Quantum Max Cut on a graph with 5 vertices and 8 edges

On 5 qubits, hᵢⱼ = (1 − SWAPᵢⱼ)/2 projects on a singlet. Bound the top eigenvalue λ of Σ hᵢⱼ over the 8 edges 1–2, 1–4, 1–5, 2–3, 2–4, 3–4, 3–5, 4–5.

Bounds are rounded outwards (lower ones down, upper ones up). Percentages come from the printed bounds, and the share of λ that the matching achieves is rounded down.

Any state's score bounds λ from below. A maximum cut, {1,3,4} | {2,5}, misses 1–4, 3–4, and scores 6/2 as a product state. Singlets on the matching 1–5, 2–3 leave 1/4 on the other edges, and score 2 + 6/4 = 3.5.

From above, a star of d edges has Σh ≤ (d+1)/2, so the positive parts of 2⟨h⟩ − 1 form a fractional matching. Its dual, yᵢ + yⱼ ≥ 1 with y = 1/2 on every vertex, gives λ ≤ (8 + 2.5)/2 = 5.25.

Squares of Hermitian operators are nonnegative, and expand by h² = h and {hᵢⱼ, hᵢₖ} = (hᵢⱼ + hᵢₖ − hⱼₖ)/2. Images are under the 8 symmetries generated by (2 5) and (1 2)(3 5).
  (7 − 4(h₁₂ + h₁₄ + h₁₅))² = 49 − 24(h₁₂ + h₁₄ + h₁₅) − 8(h₂₄ + h₂₅ + h₄₅), weight 3, 4 images
  (3 − 2(h₁₂ + h₁₄ + h₂₄))² = 9 − 6(h₁₂ + h₁₄ + h₂₄), weight 4, 4 images
The weighted sum is ≥ 0, with constant 4×3×49 + 4×4×9 = 732. Dropping non-edges, each coefficient of −h should reach 168:
  1–2, 1–5, 2–3, 3–5: 2×3×24 + 4×6 = 168
  1–4, 2–4, 3–4, 4–5: 3×24 + 2×3×8 + 2×4×6 = 168
So λ ≤ 732/168 < 4.3572.

Diagonalization certifies 3.99999 ≤ λ ≤ 4.00001. Measured from the lower end, the stars are 31% off and these squares 8.9%. At level k of a hierarchy, a semidefinite program finds the best sum of squares of degree-k polynomials in Paulis or swaps:
  Pauli level 1 (3 moments): λ ≤ 5.3751, 34% off
  swap level 1 (7 moments): λ ≤ 4.1256, 3.1% off
  Pauli level 2 (7 moments): λ ≤ 4.1237, 3.1% off
  swap level 2 (7 moments): λ ≤ 4.00001, <0.001% off

Uncertified ⟨h⟩ at swap level 1 (in brackets, one of several top eigenstates, symmetrized), for one edge of each symmetry class: 0.70 (0.74) on 1–2, 0.34 (0.26) on 1–4. The relaxation puts 4.126 on the 10 pairs within {1…5}, where a total spin ≥ 1/2 allows (5 − 1)(5 + 3)/8 = 4. That constraint alone gives 4.00001, closing over 99% of the gap.

Total spin 5/2 scores 0. For each lower total spin S, the top eigenvalue, and its bound from swap level 1 with ⟨hS²⟩ = S(S+1)⟨h⟩ imposed:
  S = 3/2, irrep [4,1], dimension 5 − 1 = 4: 2.5; bound 2.501
  S = 1/2, irrep [3,2], dimension 10 − 5 = 5: 4; bound 4.001
Only S = 1/2 has a bound reaching λ.

By the printed squares alone, the matching achieves 3.5/4.3572 ≥ 80.3% of λ.